Building Bazley's bound for ¹A′, ³A′ and ³A″ in LiH₂³⁺ (triangle with sides R and 3R/2 at 120°, R = 1.25 bohr)

Two electrons move in the continuum around fixed nuclei: Li is a distance R from H(1) and H(2) is 3R/2 from it, at an angle of 120°, where R = 1.25. In atomic units Ĥ = h₁ + h₂ + 1/r₁₂, with h = −∇²/2 − 3/r_Li − 1/r_H(1) − 1/r_H(2). Energies omit the nuclear repulsion, 3/1.25 + 1/1.875 + 3/2.724 ≈ 4.035. The point group is Cs, with Li at (0.76, 0, 0), H(1) at (−0.37, −0.53, 0) and H(2) at (−1.91, 0.53, 0). In each of the sectors ¹A′ (totally symmetric), ³A′ and ³A″ (transforming like z), the levels are E₀ ≤ E₁ ≤ …, with each multiplet counted once. Which configurations carry the lower bound on E₀?

Bounds are rounded outwards (lower ones down, upper ones up). Gaps and percentages come from the printed numbers.

The states of h below −1.02 are counted by the eigenvalues above 1 of its Birman–Schwinger kernel. Expanding that in 1518 Sturmians, with a bound on the rest, shows that eigenvalue number 14 is at most 0.968, so there are only 13: 9×a′ + 4×a″. Gaussian orbitals |i⟩ approximate those, and 8×a′ + 3×a″ more, marked °, allow for correlation. Bounds on their residuals prove h ≥ Σ eᵢ|i⟩⟨i| − 1.02(1 − P), where P projects on all 24. These are the main ones used below, with their radius about the centre of charge, their mean inverse distance from each kind of centre (which shows where they sit) and their e:

orbital | √⟨r²⟩ | ⟨1/r_Li⟩ | ⟨1/r_H(1)⟩ | ⟨1/r_H(2)⟩ | e
1a′ | 0.923 | 2.98 | 0.84 | 0.37 | −5.686
2a′ | 1.25 | 0.88 | 1.39 | 0.60 | −2.806
3a′ | 1.67 | 0.76 | 0.71 | 0.56 | −2.171
1a″ | 1.63 | 0.83 | 0.67 | 0.38 | −2.095
4a′ | 2.2 | 0.77 | 0.53 | 0.40 | −1.872
5a′ | 2.2 | 0.63 | 0.54 | 0.90 | −1.742
2a″ | 2.5 | 0.48 | 0.49 | 0.47 | −1.316
7a′ | 2.9 | 0.45 | 0.52 | 0.35 | −1.249
4a″ | 3.5 | 0.41 | 0.37 | 0.26 | −1.058
10a′° | 2.0 | 1.30 | 0.78 | 0.45 | −0.846
11a′° | 2.2 | 1.19 | 0.67 | 0.66 | −0.724
5a″° | 1.9 | 1.01 | 0.76 | 0.41 | −0.419
7a″° | 2.3 | 1.17 | 0.67 | 0.35 | −0.192
17a′° | 1.2 | 2.30 | 1.54 | 0.45 | 1.133

Without repulsion a configuration has its bare energy, the sum of its e. A state with an electron outside P is only known to lie above −5.686 − 1.02 = −6.706, a ceiling on every bound from these orbitals. Bazley's projection restores part of the repulsion: by Cauchy–Schwarz, 1/r₁₂ is at least the operator that is (Q r₁₂ Q)⁻¹ on a set Q of configurations and 0 elsewhere, so that replacement lowers every level. A bound is set either by an eigenvalue of the matrix inside Q or by something left outside. Q starts from the lowest configuration. Each later step adds the lowest one outside if that holds the bound down, and otherwise the one that gains most at that step. The first few give a certificate: with their bare energies D on a diagonal and a rounded matrix M ≥ Q r₁₂ Q, completing squares in D + M⁻¹ − x leaves as many negative ones as there are eigenvalues below x. That is done with the exact M⁻¹ and shown rounded, without terms under 0.0005, and rounding M and x can leave it a little below the table's row for the same configurations. The conclusions use each table's last row, and not these short certificates.

¹A′ has 17·18/2 (a′⊗a′) + 7·8/2 (a″⊗a″) = 181 configurations. From above, 256 correlated Gaussians give −9.6671, which leaves 1.7049 to recover from bare (1a′)².

added to Q | its bare energy | bound set by | E₀ ≥ | recovered
(1a′)² | −5.686 − 5.686 = −11.372 | Q's matrix | −10.012 | 79.8%
1a′ 2a′ | −5.686 − 2.806 = −8.492 | Q's matrix | −9.992 | 80.9%
1a′ 5a′ | −5.686 − 1.742 = −7.428 | Q's matrix | −9.977 | 81.8%
1a′ 11a′° | −5.686 − 0.724 = −6.410 | Q's matrix | −9.958 | 82.9%
1a′ 17a′° | −5.686 + 1.133 = −4.553 | Q's matrix | −9.939 | 84.1%
1a′ 4a′ | −5.686 − 1.872 = −7.558 | Q's matrix | −9.922 | 85.0%
1a′ 10a′° | −5.686 − 0.846 = −6.532 | Q's matrix | −9.901 | 86.3%
all 181 |  | Q's matrix | −9.804 | 92.0%

For the first three, with x = −9.981:

rows of M | rows of M⁻¹, to four decimals | diagonal of D + M⁻¹ − x
0.737  −0.156  −0.120 | 1.4068  0.1642  0.0933 | 0.0158
−0.156  1.526  −0.333 | 0.1642  0.6950  0.1048 | 2.1840
−0.120  −0.333  2.396 | 0.0933  0.1048  0.4366 | 2.9896

The quadratic form is about 2.990(v₃ + 0.031v₁ + 0.035v₂)² + 2.180(v₂ + 0.074v₁)² + 0.0010v₁². Outside Q nothing is below 1a′ 3a′ at −7.857, so E₀ ≥ −9.981, against the table's −9.977.

³A′ has 17·16/2 (a′⊗a′) + 7·6/2 (a″⊗a″) = 157 configurations. From above, 256 correlated Gaussians give −7.8187, which leaves 0.6733 to recover from bare 1a′ 2a′.

added to Q | its bare energy | bound set by | E₀ ≥ | recovered
1a′ 2a′ | −5.686 − 2.806 = −8.492 | Q's matrix | −7.881 | 90.7%
1a′ 5a′ | −5.686 − 1.742 = −7.428 | Q's matrix | −7.874 | 91.8%
2a′ 4a′ | −2.806 − 1.872 = −4.678 | Q's matrix | −7.869 | 92.5%
2a′ 10a′° | −2.806 − 0.846 = −3.652 | Q's matrix | −7.865 | 93.1%
1a′ 7a′ | −5.686 − 1.249 = −6.935 | Q's matrix | −7.861 | 93.7%
1a′ 17a′° | −5.686 + 1.133 = −4.553 | Q's matrix | −7.858 | 94.2%
1a′ 11a′° | −5.686 − 0.724 = −6.410 | 1a′ 3a′ | −7.857 | 94.3%
all 157 |  | Q's matrix | −7.828 | 98.6%

For the first three, with x = −7.87:

rows of M | rows of M⁻¹, to four decimals | diagonal of D + M⁻¹ − x
1.637  −0.305  −0.188 | 0.6304  0.0777  0.0443 | 0.0084
−0.305  2.425  0.089 | 0.0777  0.4225  −0.0091 | 0.8645
−0.188  0.089  2.519 | 0.0443  −0.0091  0.4006 | 3.5926

The quadratic form is about 3.593(v₃ + 0.012v₁ − 0.003v₂)² + 0.864(v₂ + 0.090v₁)² + 0.0009v₁². Outside Q nothing is below 1a′ 3a′ at −7.857, so E₀ ≥ −7.87, against the table's −7.869.

³A″ has 17·7 (a′⊗a″) = 119 configurations. From above, 256 correlated Gaussians give −7.0993, which leaves 0.6817 to recover from bare 1a′ 1a″.

added to Q | its bare energy | bound set by | E₀ ≥ | recovered
1a′ 1a″ | −5.686 − 2.095 = −7.781 | Q's matrix | −7.164 | 90.5%
1a′ 4a″ | −5.686 − 1.058 = −6.744 | Q's matrix | −7.153 | 92.1%
1a′ 7a″° | −5.686 − 0.192 = −5.878 | Q's matrix | −7.141 | 93.9%
1a′ 2a″ | −5.686 − 1.316 = −7.002 | Q's matrix | −7.137 | 94.5%
1a″ 4a′ | −2.095 − 1.872 = −3.967 | Q's matrix | −7.134 | 94.9%
1a″ 10a′° | −2.095 − 0.846 = −2.941 | Q's matrix | −7.132 | 95.2%
1a′ 5a″° | −5.686 − 0.419 = −6.105 | Q's matrix | −7.131 | 95.3%
all 119 |  | Q's matrix | −7.110 | 98.4%

For the first three, with x = −7.142:

rows of M | rows of M⁻¹, to four decimals | diagonal of D + M⁻¹ − x
1.620  −0.386  −0.228 | 0.6636  0.1149  0.1344 | 0.0246
−0.386  3.197  −0.826 | 0.1149  0.3739  0.1830 | 0.7719
−0.228  −0.826  1.831 | 0.1344  0.1830  0.6454 | 1.9094

The quadratic form is about 1.909(v₃ + 0.070v₁ + 0.096v₂)² + 0.754(v₂ + 0.135v₁)² + 0.0013v₁². Outside Q nothing is below 1a′ 2a″ at −7.002, so E₀ ≥ −7.142, against the table's −7.141.

Taking out of the full Q every configuration with an orbital of one symmetry lowers the bounds by:

orbitals | ¹A′ | ³A′ | ³A″
a′ | 1.568 (to bare (1a′)²) | 0.664 (to bare 1a′ 2a′) | 0.671 (to bare 1a′ 1a″)
a″ | 0.019 | 0.003 | 0.671 (to bare 1a′ 1a″)

The full bounds took 14 s. In the vector that attains each (uncertified), the slack comes from the projected repulsion and from replacing h by e. Those two parts reach from the unrounded bound up to that vector's own true energy, and so need not add up to the gap to the Gaussians' upper bound. That gap is also given relative to the ionization energy (the ion's ground energy, from a separate trial function, less this level's upper bound: −5.685 + 9.667 = 3.982 for ¹A′, −5.685 + 7.818 = 2.133 for ³A′, −5.685 + 7.099 = 1.414 for ³A″).

sector | leading weights | true − projected repulsion | ⟨h₁ + h₂⟩ − bare | gap
¹A′ | (1a′)² 0.978, 1a′ 2a′ 0.0093, 1a′ 4a′ 0.0035 | 1.6204 − 1.4791 = 0.1413 | 0.0145 | 0.1369 (3.4%)
³A′ | 1a′ 2a′ 0.962, 1a′ 5a′ 0.012, 1a′ 4a′ 0.0096 | 0.6281 − 0.6218 = 0.0063 | 0.0062 | 0.0093 (0.44%)
³A″ | 1a′ 1a″ 0.947, 1a′ 2a″ 0.025, 1a′ 4a″ 0.021 | 0.6244 − 0.6169 = 0.0075 | 0.0085 | 0.0107 (0.76%)